The vertical singlet–triplet gap of 2-methylfuran, by partitioning

2-Methylfuran, C₅H₆O, has the SMILES Cc1ccco1, whose order numbers its heavy atoms. Its heavy atoms are held planar, with these (x, y, z) in Å and their images under x → −x: C1 (0, −0.20, 1.91), C2 (0, −0.05, 0.43), C3 (0, 1.03, −0.42), C4 (0, 0.50, −1.75), C5 (0, −0.85, −1.63), O6 (0, −1.21, −0.31), H on C1 (0.88, −0.74, 2.26), H on C1 (0, 0.79, 2.38). The other hydrogens lie on the outer bisectors, with C–H = 1.09 Å. π means odd in x. Ĥ is the Coulomb Hamiltonian of 8 π electrons (36 more are frozen) in 7 orbitals: π₁² π₂² π₃² π₄² of Hartree–Fock (RHF) in cc-pVDZ, and the 3 virtual π combinations closest to the STO-3G space. Its rounded integrals define a finite-basis problem, not the continuum one. Energies are in mEh, with totals counted from E(RHF) = −267.685 Eh. The Fock levels are π₁ −634 (48% on O6), π₂ −560 (42% on C1), π₃ −389 (36% on C4), π₄ −303, π₅ 252 (33% on C2), π₆ 360 (37% on C4) and π₇ 656. Percentages are uncertified weights of orbitals on atoms and, below, of vectors in excitations i → a of the RHF determinant (only the largest are listed). The active orbitals are then relaxed to minimize the mean energy of the two states below (CASSCF), and keep their names.

Bound G = E(triplet) − E(singlet) between the lowest states of each spin in these orbitals (labels in Cs), from growing sets of perturbatively selected configurations. Bounds are rounded outwards. Widths are taken from the printed bounds; other table entries, intermediate steps and diagnostics use unrounded values.

As an exception, the bounds on G come from the printed bounds on the two energies. The Ritz bound U is rounded up.

Each set starts from the heaviest configuration in its spin's lowest state, as found by an untimed diagonalization. The kept configurations give a Ritz bound U, with residual r. Replacing Ĥ's block among the others by anything smaller gives a lower bound, as a small Schur complement. Two choices are a flat floor q, and a scaled diagonal U + κ(D − U), with D each configuration's mean energy. The best q and κ are found from that whole block, and proved by Cholesky factorizations. For small r, the scaled bound is usually about U − e₂/κ, where e₂ = Σr²/(D − U) is the second-order correction.

The singlet (490 ¹A′ states) starts from RHF's occupations. Its largest second-order terms are 12.6 (π₃ π₄ → π₅ π₆), 11.2 (π₄² → π₅²) and 6.64 (π₄² → π₆²). With a residual norm of 225.91 and q = 201, the flat bound is 101.55 − √(99.45² + 225.91²) ≈ −145.3.
kept | ms | U | ‖r‖ | q | flat bound | e₂ | κ | scaled bound | state that limits κ
1 | 50 | 2.2 | 226 | 201 | −145.3 | 57.5 | 0.36 | −111.8 | 25% π₃ → π₅
5 | 46 | −28.7 | 183 | 256 | −119.7 | 27.9 | 0.56 | −75.7 | 40% π₃ → π₅
16 | 48 | −50.5 | 103 | 259 | −85.0 | 7.31 | 0.60 | −63.0 | 9.1% π₃ → π₅
44 | 48 | −55.7 | 66.9 | 377 | −67.1 | 2.52 | 0.63 | −60.0 | 13% π₁ → π₆
104 | 60 | −58.15 | 28.9 | 393 | −60.23 | 0.373 | 0.67 | −58.74 | 12% π₂ π₄² → π₅ π₆ π₇
221 | 100 | −58.48 | 13.6 | 824 | −58.71 | 0.0727 | 0.75 | −58.59 | 8.8% π₂ π₃ π₄ → π₆² π₇
With 104 kept, the scaled bound is 0.18 under the uncertified −58.560, and the flat one 1.7. Plain U − e₂ is no bound: with 1 kept it gives −55.3, above that −58.560.

The triplet (588 ³A′ states) starts from π₄ → π₅. Left outside is a state that is 49% π₃ → π₅, too low for a useful κ. With a residual norm of 197.72 and q = 148, the flat bound is 151.65 − √(3.65² + 197.72²) ≈ −46.2.
kept | ms | U | ‖r‖ | q | flat bound | e₂ | κ | scaled bound | state that limits κ
1 | 38 | 155.3 | 198 | 148 | −46.2 | – | – | – | 49% π₃ → π₅
5 | 76 | 128.4 | 186 | 149 | −49.4 | 37.6 | 0.10 | −13.4 | 47% π₃ → π₅
18 | 70 | 98.3 | 112 | 209 | 20.0 | 9.02 | 0.44 | 77.7 | 71% π₃ → π₅
50 | 70 | 92.2 | 75.1 | 659 | 81.6 | 3.49 | 0.62 | 86.3 | 5.7% π₂ π₃ → π₅ π₇
121 | 84 | 89.8 | 50.2 | 704 | 85.4 | 1.32 | 0.66 | 87.7 | 17% π₂ π₃ → π₆ π₇
266 | 140 | 88.49 | 19.6 | 871 | 87.95 | 0.169 | 0.75 | 88.24 | 12% π₁ π₂ π₃ π₄ → π₅² π₆ π₇
With 121 kept, the scaled bound is 0.60 under the uncertified 88.297, and the flat one 2.9. Plain U − e₂ is no bound: with 5 kept it gives 90.8, above that 88.297. Ignoring the signs outside the kept 121, as Gershgorin's discs do, would cut κ from 0.66 to −0.03.

Row by row, with the better lower bound, G lies in [−48.4, 267.1], [15.3, 204.1], [128.2, 161.3], [142.0, 152.2], [145.85, 148.54] and [146.72, 147.08]. The last is [3.9924, 4.0023] eV, with a width of 0.25% of the uncertified |G| = 146.9 mEh. In this space the singlet is lower, as row 2 is the first to show.

Varying C1–C2 (moving its two sides rigidly), with new orbitals and about 45% kept:
C1–C2 | singlet | energy | triplet | energy | G
1.30 Å | ¹A′, 92% RHF's occupations | [−27.06, −26.89] | ³A′, 85% π₄ → π₅ | [116.30, 116.69] | [143.19, 143.75]
1.49 Å | ¹A′, 92% RHF's occupations | [−58.59, −58.48] | ³A′, 85% π₄ → π₅ | [88.24, 88.49] | [146.72, 147.08]
1.60 Å | ¹A′, 92% RHF's occupations | [−51.543, −51.470] | ³A′, 85% π₄ → π₅ | [96.19, 96.36] | [147.660, 147.903]
1.80 Å | ¹A′, 92% RHF's occupations | [−19.210, −19.173] | ³A′, 86% π₄ → π₅ | [129.246, 129.322] | [148.419, 148.532]

So G rises at each step from 1.30 Å to 1.80 Å.